Two qubits with XY exchange, and one mode with transverse coupling

With Pauli matrices X, Y, Z and an untruncated oscillator a, in units of a's quantum,
H = 1.5(Z₁ + Z₂) − 0.5(X₁X₂ + Y₁Y₂) + a†a + X₂(a + a†).
Bound the ground energy E from below, by sums of squares and by constraints on the ground state's moments.

Bounds are rounded outwards (lower ones down, upper ones up). Gaps and percentages come from the printed numbers, unless stated otherwise.

H is real and commutes with Z₁Z₂(−1)^(a†a). A Ritz state with up to 10 quanta gives E ≤ −3.34080326, which is S ≈ 0.341 below the uncoupled level at −3.000. Dropping the square A†A with A = X₂ + a leaves −1 + 1.5(Z₁ + Z₂) − 0.5(X₁X₂ + Y₁Y₂), so E ≥ −4.0000, a gap of 1.9 S.

Any other squares A†A may be dropped too, if what remains acts on the qubits alone. Letting A combine a, a† and qubit operators of the same symmetry gives −3.4052, closing 90% of that gap. Further terms in A, the best pair first, with the runners-up in brackets:
Z₁Z₂a and Z₁Z₂a†: −3.3533, 98% closed (in their place, the pair with Z₂a would reach about −3.3546 and that with Y₁Y₂a −3.3826).

Pruned and rounded, such a certificate is H = R + Σ Qᵢⱼvᵢ†vⱼ, with Q positive semidefinite and given by its lower triangle:
v = (X₁, iY₁, X₂, X₁Z₂, iY₁Z₂, iZ₁Y₂, a, a†, Z₁Z₂a, Z₁Z₂a†),
Q = [0.404; −0.372, 0.381; −0.123, −0.039, 0.839; 0.378, −0.367, −0.056, 0.381; −0.355, 0.378, −0.123, −0.372, 0.404; −0.123, −0.056, 0.761, −0.039, −0.123, 0.839; 0.007, −0.029, 0.348, −0.016, −0.052, 0.154, 0.449; −0.007, −0.029, 0.152, 0.016, −0.052, 0.154, 0, 0.051; −0.052, −0.016, 0.154, −0.029, 0.007, 0.348, −0.047, 0, 0.449; −0.052, 0.016, 0.154, −0.029, −0.007, 0.152, 0, 0.047, 0, 0.051].
Expanding reproduces H's terms with oscillators, here up to adjoints:
X₂a: 0.348 + 0.152 + 0.348 + 0.152 = 1
a†a: 0.449 + 0.051 + 0.449 + 0.051 = 1
X₁a: 0.007 − 0.007 + 0.007 − 0.007 = 0
iY₁a: 0.029 − 0.029 + 0.029 − 0.029 = 0
X₁Z₂a: −0.016 + 0.016 − 0.016 + 0.016 = 0
iY₁Z₂a: 0.052 − 0.052 + 0.052 − 0.052 = 0
iZ₁Y₂a: −0.154 + 0.154 − 0.154 + 0.154 = 0
Z₁Z₂a†a: −2·0.047 + 2·0.047 = 0
What remains is R = −3.35 + 0.012(Z₁ − Z₂) − 0.008(X₁X₂ + Y₁Y₂) − 0.016Z₁Z₂, whose lowest eigenvalue gives E ≥ −3.366. This short version closes 96% of the first gap.

Allowing every A that is linear in the oscillator is the same as minimizing ⟨H⟩ over moments of degree 2 with all ⟨A†A⟩ ≥ 0, and gives −3.3518. An eigenstate also has ⟨[H, O]⟩ = 0, which that optimum violates. Of the most violated cases, these four gain most, with shares from unrounded bounds:
[H, iY₁X₂a†a] = i(Y₁a − Y₁a†) + Z₁a†a − Z₂a†a + 3(X₁X₂a†a − Y₁Y₂a†a) has the mean −0.12. Imposed alone, it closes 36% of what is left.
[H, X₁X₂a²] = −2X₁a − 2X₁X₂a² + 3i(X₁Y₂a² + Y₁X₂a²) has the mean 0.16. Imposed alone, it closes 28% of what is left.
[H, Z₁X₂a] = −Z₁ + iY₁a − Z₁X₂a + 3iZ₁Y₂a has the mean −0.066. Imposed alone, it closes 19% of what is left.
[H, X₁Z₂a] = −iX₁Y₂ + iY₂a − X₁Z₂a + 3iY₁Z₂a − 2i(X₁Y₂a² + X₁Y₂a†a) has the mean −0.061. Imposed alone, it closes 9.4% of what is left.
A ground state has ⟨O†[H, O]⟩ ≥ 0 as well, since O cannot lower its energy. One case limits the fourth moment:
O = a²: ⟨2X₂a†²a + 2a†²a²⟩ ≤ 0.

In the table O runs over the products whose commutator fits the degree, and ⟨Oᵢ†[H, Oⱼ]⟩ is a positive matrix.
constraints | moments | lower bound | gap/S | time
degree 2: squares | 27 | −3.3518 | 0.032 | 8 ms
and [H, O] | 27 | −3.34171 | 0.0027 | 10 ms
and O†[H, O] | 27 | −3.34080348 | 6.5e-7 | 30 ms
degree 4: squares alone | 65 | −3.3518 | 0.032 | 30 ms
and O†[H, O] for O = a² | 65 | −3.34116 | 0.0010 | 20 ms
and [H, O] | 65 | −3.340846 | 1.3e-4 | 20 ms
and O†[H, O] | 65 | −3.34080336* | 2.9e-7 | 80 ms
*Proved, but the solver was too inaccurate to tell whether these constraints give more.
Squares of degree 4 alone gain nothing, as their quartic terms cannot cancel. The solver's residuals are bounded with the ground state's ‖aᵏψ‖ ≤ 1, which follows from taking those powers for O. Maximizing ⟨H⟩ under the last row's constraints gives E ≤ −3.3408031 with no trial state.

With ⟨H⟩ held below the Ritz bound, the sixth row encloses these moments of the equal mixture of ground states:
moment | first row's optimum (uncertified) | proved
⟨Z₁⟩ | −0.986 | [−0.9855, −0.9854]
⟨Z₂⟩ | −0.775 | [−0.7925, −0.7920]
⟨X₁X₂⟩ | 0.089 | [0.0850, 0.0853]
⟨Y₁Y₂⟩ | 0.018 | [0.0207, 0.0209]
⟨X₂a⟩ | −0.486 | [−0.4425, −0.4420]
⟨a²⟩ | 0.486 | [0.4420, 0.4425]
⟨a†a⟩ | 0.316 | [0.2629, 0.2635]